A copper complex with 3 nuclei, in a field

An electron spin 1/2 has H = 400 Sᶻ + Σ A S·I (model values, MHz) with 1 × ³⁵Cl (I = 3/2, A = 4), 1 × ¹⁴N (I = 1, A = −24) and 1 × ⁶³Cu (I = 3/2, A = −50). Bound the lowest energy E at M = Sᶻ + Σ Iᶻ = −5/2, −1/2 and 5/2.

Bounds are rounded outwards (lower ones down, upper ones up), and the pieces' minima and the coefficients in Hψ/ψ are rounded down. Gains and percentages come from the printed bounds.

A star of bonds has no sign problem, so by Perron–Frobenius each group's total spin K is maximal in the lowest state, K = (3/2, 1, 3/2). Give each a piece A S·K + βSᶻ − μm, with m = Sᶻ + Kᶻ. These sum to H − μM if Σβ = 400 + 2μ, and then E ≥ μM + the sum of their minima. Their lower Breit–Rabi levels are −A/4 − μm − ½√(A²(K+½)² + 2Aβm + β²), or AK/2 ± β/2 − μm in the stretched states m = ±(K+½). With μ = 0, β = (400, 0, 0) gives E ≥ −203.030 − 12.000 − 37.500 = −252.53 at every M.

Barta's bound is E ≥ min Hψ/ψ for any ψ > 0, with the off-diagonal elements made negative. View a group as 2K qubits with n up, and take ψ = Π zⁿ. To the diagonal energy, flip-flops add −Σ|A|z(2K − n)/2 with the electron up, and −Σ|A|n/(2z) with it down.

M = −5/2. The basis state Sᶻ = −1/2, Kᶻ = (1/2, −1, −3/2) gives E ≤ −(400 + 4×1/2 + 24×1 + 50×3/2)/2 = −250.5. With μ = −2.01 the minima are:
  A = 4, β = 409.02, at m = −1: −1 − 2.01 − ½√(8² − 3272.16 + 409.02²) ≥ −205.550
  A = −24, β = −5.45, at m = −3/2 (stretched): −12 + 2.725 − 3.015 ≥ −12.290
  A = −50, β = −7.59, at m = −2 (stretched): −37.5 + 3.795 − 4.02 ≥ −37.725
So E ≥ −205.550 − 12.290 − 37.725 + 5.025 = −250.54. With z = (67.55, 0.8554, 0.925), Hψ/ψ is at least:
  electron up, Σn = 1: −248.705 + 137.1n₁ − 1.736n₂ − 1.875n₃, least at (0, 0, 1): −250.58
  electron down, Σn = 2: −246.5 − 2.03n₁ − 2.029n₂ − 2.028n₃, least at (2, 0, 0): −250.56
So E ≥ −250.58 by Barta. Diagonalizing 9 states certifies [−250.539114, −250.539113], with ⟨Kᶻ⟩ ≈ (0.50, −1.00, −1.50).

M = −1/2. The basis state Sᶻ = −1/2, Kᶻ = (3/2, 0, −3/2) gives E ≤ −(400 + 4×3/2 + 50×3/2)/2 = −240.5. With μ = 11.1 the minima are:
  A = 4, β = 60, at m = 1: −1 − 11.1 − ½√(8² + 480 + 60²) ≥ −44.287
  A = −24, β = 291.2, at m = −1/2: 6 + 5.55 − ½√(36² + 6988.8 + 291.2²) ≥ −140.997
  A = −50, β = 71, at m = −2 (stretched): −37.5 − 35.5 + 22.2 ≥ −50.800
So E ≥ −44.287 − 140.997 − 50.800 − 5.55 = −241.634. With z = (17.99, 12.72, 1.793), Hψ/ψ is at least:
  electron up, Σn = 3: −301.195 + 37.98n₁ + 140.64n₂ + 19.825n₃, least at (0, 0, 3): −241.72
  electron down, Σn = 4: −246.5 − 2.112n₁ + 11.056n₂ + 11.056n₃, least at (3, 1, 0): −241.78
So E ≥ −241.78 by Barta. Diagonalizing 19 states certifies [−241.33573, −241.33572], with ⟨Kᶻ⟩ ≈ (1.50, −0.02, −1.48).

M = 5/2. The basis state Sᶻ = −1/2, Kᶻ = (3/2, 1, 1/2) gives E ≤ −(400 + 4×3/2 − 24×1 − 50×1/2)/2 = −178.5. With μ = 25.85 the minima are:
  A = 4, β = 19.7, at m = 1: −1 − 25.85 − ½√(8² + 157.6 + 19.7²) ≥ −39.196
  A = −24, β = 117, at m = 1/2: 6 − 12.925 − ½√(36² − 2808 + 117²) ≥ −62.100
  A = −50, β = 315, at m = 0: 12.5 − ½√(100² + 315²) ≥ −152.747
So E ≥ −39.196 − 62.100 − 152.747 + 64.625 = −189.418. With z = (84, 15, 7.8), Hψ/ψ is at least:
  electron up, Σn = 6: −1202.5 + 170n₁ + 168n₂ + 170n₃, least at (3, 2, 1): −186.5
  electron down, Σn = 7: −246.5 − 2.024n₁ + 11.2n₂ + 21.794n₃, least at (3, 2, 2): −186.584
So E ≥ −186.584 by Barta. Diagonalizing 9 states certifies [−185.9832, −185.9831], with ⟨Kᶻ⟩ ≈ (1.50, 0.98, 0.50).

Each bound's distance from the upper end of E's enclosure, relative to that end's gain below the basis state. The last two bounds optimize a log ψ that is quadratic in the n's:
M | gain | pieces | Barta | quadratic, lower | quadratic, upper
−5/2 | 0.039113 | 2.3% | 105% | −250.539115 (<0.01%) | −250.539113 (<0.01%)
−1/2 | 0.83572 | 36% | 53% | −241.3413 (0.67%) | −241.33571 (<0.01%)
5/2 | 7.4831 | 46% | 8.0% | −185.9832 (<0.01%) | −185.9831 (<0.01%)